Landau levels with both Rashba and Dresselhaus coupling

An electron in the continuum plane has H = ½π² + 0.4(σ_xπ_y − σ_yπ_x) + ½(σ_xπ_x − σ_yπ_y) − 0.25σ_z, with π = p + ½(−y, x) for a field B = 1, Pauli matrices σ and ħ = m = e = 1. With n the Landau index, the parity (−1)ⁿσ_z is conserved. Enclose E, the lowest Landau level of parity +1.

Bounds, including intermediate ones, are rounded outwards (lower ones down, upper ones up). Relative gaps and percentages come from the printed numbers.

The state (n, σ_z) has energy (n + ½) − 0.25σ_z. The Rashba term joins (n, ↑) to (n + 1, ↓), with the squared element 2·1·0.4²(n + 1) = 0.32(n + 1). The Dresselhaus term joins (n, ↓) to (n + 1, ↑), with ½(n + 1). The sector is a chain with energies aᵢ and bonds bᵢ from i to i + 1:
i | n, spin | aᵢ | bᵢ²
0 | 0, ↑ | 0.25 | 0.32
1 | 1, ↓ | 1.75 | 1
2 | 2, ↑ | 2.25 | 0.96
3 | 3, ↓ | 3.75 | 2
4 | 4, ↑ | 4.25 | 1.6
5 | 5, ↓ | 5.75 | 3
6 | 6, ↑ | 6.25 | 2.24
7 | 7, ↓ | 7.75 | 4

Completing the square on the lowering operator leaves 0.5 − 0.25 − 0.32 = −0.07 for ↑ and 0.5 + 0.25 − 0.5 = 0.25 for ↓, so H ≥ −0.07.

Cutting the chain gives upper bounds. For lower bounds, Cauchy–Schwarz trades each bond b of the tail for shifts −w and −b²/w of its two sites. If the tail then stays above ε, there are at most as many levels below ε as negative pivots dᵢ = aᵢ − ε − bᵢ²/dᵢ₊₁.

Keep 3 sites, with w alternating between 0.32 and 0.51 from b₂ on. Site 3 becomes 3.75 − 0.51 − 0.96/0.32 ≥ 0.240, and site 4 becomes 4.25 − 0.32 − 2/0.51 ≥ 0.008. Every two sites these rise by 0 and 0.039. At ε = −0.008:
  d₂ = 2.258 − 0.32 ≈ 1.938
  d₁ = 1.758 − 1/1.938 ≈ 1.242
  d₀ = 0.258 − 0.32/1.242 ≈ 0.00035
With no negative pivots, E ≥ −0.008. The plain cut at ε = 0.004 has
  d₂ = 2.246
  d₁ = 1.746 − 1/2.246 ≈ 1.300764
  d₀ = 0.246 − 0.32/1.300764 ≈ −0.0000093
With one negative pivot, E ≤ 0.004.

Keep 6 sites, with w alternating between 0.51 and 0.32 from b₅ on. Site 6 becomes 6.25 − 0.32 − 3/0.51 ≥ 0.047647, and site 7 becomes 7.75 − 0.51 − 2.24/0.32 ≥ 0.240000. Every two sites these rise by 0.039 and 0. At ε = −0.006658:
  d₅ = 5.756658 − 0.51 ≈ 5.247
  d₄ = 4.256658 − 1.6/5.247 ≈ 3.9517
  d₃ = 3.756658 − 2/3.9517 ≈ 3.25055
  d₂ = 2.256658 − 0.96/3.25055 ≈ 1.961323
  d₁ = 1.756658 − 1/1.961323 ≈ 1.2467981
  d₀ = 0.256658 − 0.32/1.2467981 ≈ 0.00000057
With no negative pivots, E ≥ −0.006658. The plain cut at ε = −0.006644 has
  d₅ = 5.756644
  d₄ = 4.256644 − 1.6/5.756644 ≈ 3.9787043
  d₃ = 3.756644 − 2/3.9787043 ≈ 3.2539678
  d₂ = 2.256644 − 0.96/3.2539678 ≈ 1.96161957
  d₁ = 1.756644 − 1/1.96161957 ≈ 1.24686116
  d₀ = 0.256644 − 0.32/1.24686116 ≈ −0.00000045
With one negative pivot, E ≤ −0.006644.

In exact arithmetic, with gaps relative to the cyclotron energy 1:
sites | first w | lower | upper | relative gap | seconds
1 | 0.32 | −0.08 | 0.26 | 0.34 | 0.03
2 | 0.52 | −0.009 | 0.061 | 0.070 | 0.04
3 | 0.32 | −0.008 | 0.004 | 0.012 | 0.04
4 | 0.51 | −0.0067 | −0.0050 | 0.0017 | 0.04
5 | 0.32 | −0.00667 | −0.00651 | 1.6e-4 | 0.03
6 | 0.51 | −0.006658 | −0.006644 | 1.4e-5 | 0.03
8 | 0.51 | −0.006657393 | −0.006657343 | 5.0e-8 | 0.03

The eigenstate's weights on sites 0 to 5 are about 0.7906, 0.1627, 0.0423, 0.0038, 4.9e-4 and 2.9e-5 (uncertified). They give ⟨σ_z⟩ ≈ 0.667. Second-order perturbation theory from site 0 gives 0.25 − 0.32/1.5 ≈ 0.0367, which is above the best upper bound by 4.3% of 1.

The first three levels of each parity:
parity | level | lower | upper
+1 | 1 | −0.00666 | −0.00665
+1 | 2 | 0.97163 | 0.97164
+1 | 3 | 2.17217 | 2.17218
−1 | 1 | 0.13270 | 0.13271
−1 | 2 | 1.21866 | 1.21867
−1 | 3 | 1.99266 | 1.99267
The ground level has parity +1, and the first gap lies between 0.13935 and 0.13937, against 0.5 without spin–orbit coupling.